Temple's bound by hand for the lowest Pᵉ level of charges −2, −1, +7 with masses 3, 1, ∞

Particles 1, 2 and 3 have charges −2, −1, +7 and masses 3, 1, ∞, and move in continuous space. With ħ = 1,
H = p₁²/6 + p₂²/2 − 14/r₁ − 7/r₂ + 2/r₁₂,
where r₁ and r₂ are measured from particle 3.
The Pᵉ sector has L = 1 and even parity. It has no s orbitals, so its continuum starts at E∞ = −73.5, the 2p energy of the pair (1, 3). Enclose its lowest level E₁ with a single exponential, relative to the binding energy B = E∞ − E₁.

Bounds are rounded outwards (lower ones down, upper ones up). Gaps and the final percentages come from the printed numbers.

The next level. Removing the positive term 2/r₁₂ lowers the first levels to −79.625 (2p2p), −686/9 (2p3p) and −75.031… (2p4p). On 2p2p and 2p3p, r₁₂ has the matrix D ≈ [0.7260, −0.2500; −0.2500, 1.791], and by Cauchy–Schwarz 1/r₁₂ is at least the operator that is D⁻¹ on them and 0 elsewhere (Bazley's projection). Adding 2D⁻¹ to their energies gives [−76.731, 0.404; 0.404, −75.049], with eigenvalues −76.823 and −74.957. 2p4p and the higher states stay put, so, rounding down, E₂ ≥ −75.04. With no level in between, (H − E₁)(H + 75.04) ≥ 0, which is Temple's E₁ ≥ ⟨H⟩ − σ²/(−75.04 − ⟨H⟩) for a state with ⟨H⟩ < −75.04 and variance σ².

An uncorrelated function. Take φ = A exp(−21r₁ − 2.4r₂), with wⱼ = xⱼ + iyⱼ, A = w₁z₂ − z₁w₂ and θᵢ the angle at particle i:
Hφ/φ = −76.38 − 2.2/r₂ + 2/r₁₂.
Here ⟨1/r₂⟩ = 1.2 and ⟨1/r₁₂⟩ ≈ 1.185172, so ⟨H⟩ ≈ −76.38000 − 2.64000 + 2.37034 = −76.64966, which rounds up to −76.6496. Also ⟨1/r₁₂²⟩ ≈ 1.854449, ⟨1/r₂²⟩ = 1.92 and ⟨1/(r₂r₁₂)⟩ ≈ 1.864946. The covariances of 1/r₂ and 1/r₁₂ are
[0.48000, 0.44274; 0.44274, 0.44982].
Weighted by the coefficients in Hφ/φ, the diagonal gives 2.3232 + 1.7993 and the cross terms −3.8961, so σ² ≈ 0.2264. Subtracting 0.2264/1.6096 gives −76.7903 ≤ E₁ ≤ −76.6496.

A correlated function. Take φ = A exp(−21r₁ − 2.6r₂ + 0.05r₁₂):
Hφ/φ ≈ −76.88166667 − 1.8/r₂ + 28/(15r₁₂) + 0.35 cos θ₁ + 0.13 cos θ₂.
Here ⟨1/r₂⟩ ≈ 1.2753467, ⟨1/r₁₂⟩ ≈ 1.2569692, ⟨cos θ₁⟩ ≈ 0.12209231 and ⟨cos θ₂⟩ ≈ 0.98613019, so ⟨H⟩ ≈ −76.88166667 − 2.29562406 + 2.34634251 + 0.04273231 + 0.12819692 = −76.66001899, which rounds up to −76.660018. The covariances of 1/r₂, 1/r₁₂, cos θ₁ and cos θ₂ are
[0.5426447, 0.4954969, 0.04719018, −0.01424771; 0.4954969, 0.5033962, −0.001661498, −0.01341979; 0.04719018, −0.001661498, 0.1976684, −0.001278076; −0.01424771, −0.01341979, −0.001278076, 9.746919e-4].
Weighted by the coefficients in Hφ/φ, the diagonal gives 1.7581688 + 1.7540561 + 0.0242144 + 0.0000165 and the cross terms −3.3913313, so σ² ≈ 0.145125. Subtracting 0.145125/1.620018 gives −76.7497 ≤ E₁ ≤ −76.660018.

For scale, a separate calculation with 111 Hylleraas terms gives −76.6615222 ≤ E₁ ≤ −76.6615172, whose upper end gives B ≈ 3.16. These are several choices of exp(−αr₁ − βr₂ + γr₁₂), some tuned on a coarse grid:
choice | α, β, γ | E₁ ≤ | σ² | E₁ ≥ | gap/B
hydrogenic | 21, 3.5, 0 | −76.2126 | 3.608 | −79.29 | 0.97
tuned for ⟨H⟩ at γ = 0 | 21, 2.6, 0 | −76.6574 | 0.2181 | −76.7923 | 0.043
tuned for Temple at γ = 0 | 21, 2.4, 0 | −76.6496 | 0.2264 | −76.7903 | 0.045
tuned for ⟨H⟩ | 21, 2.6, 0.05 | −76.660018 | 0.145125 | −76.7497 | 0.028
tuned for Temple | 21, 2.6, 0.05 | −76.660018 | 0.145125 | −76.7497 | 0.028
exact cusps | 21, 3.5, 0.75 | −76.5562 | 5.34 | −80.08 | 1.1

One more term, ψ = (1 + t f) A exp(−21r₁ − 2.6r₂ + 0.05r₁₂), with t chosen for the lower bound:
f | t | E₁ ≤ | σ² | E₁ ≥ | gap/B
r₁₂ | 0.027 | −76.6600 | 0.13625 | −76.7442 | 0.027
r₂² | 0.12 | −76.6385 | 0.1628 | −76.7404 | 0.032
(r₁₂ − r₂) | 0.028 | −76.6601 | 0.1359 | −76.7440 | 0.027
The table leaves out f = r₁₂², r₁r₂ cos θ₃, (r₁ − r₂)², r₁r₂, r₁ and r₂, each of which removes under 3% of the lower bound's error. For f = r₂², in Lehmann's form, E₁ ≥ −75.04 + ‖(H + 75.04)ψ‖²/⟨ψ|H + 75.04|ψ⟩ ≈ −75.04 − (2.7696 + 6.1550t + 4.1180t²)/(1.6200 + 3.7689t + 1.7904t²), which at t = 0.12 is at least −76.7404.

Measured from −76.6615172, that function's upper bound is 0.73% of B higher and its lower bound 2.5% lower, against 94% without repulsion. Bazley's small matrix itself gives E₁ ≥ −76.83, which is 5.3% lower.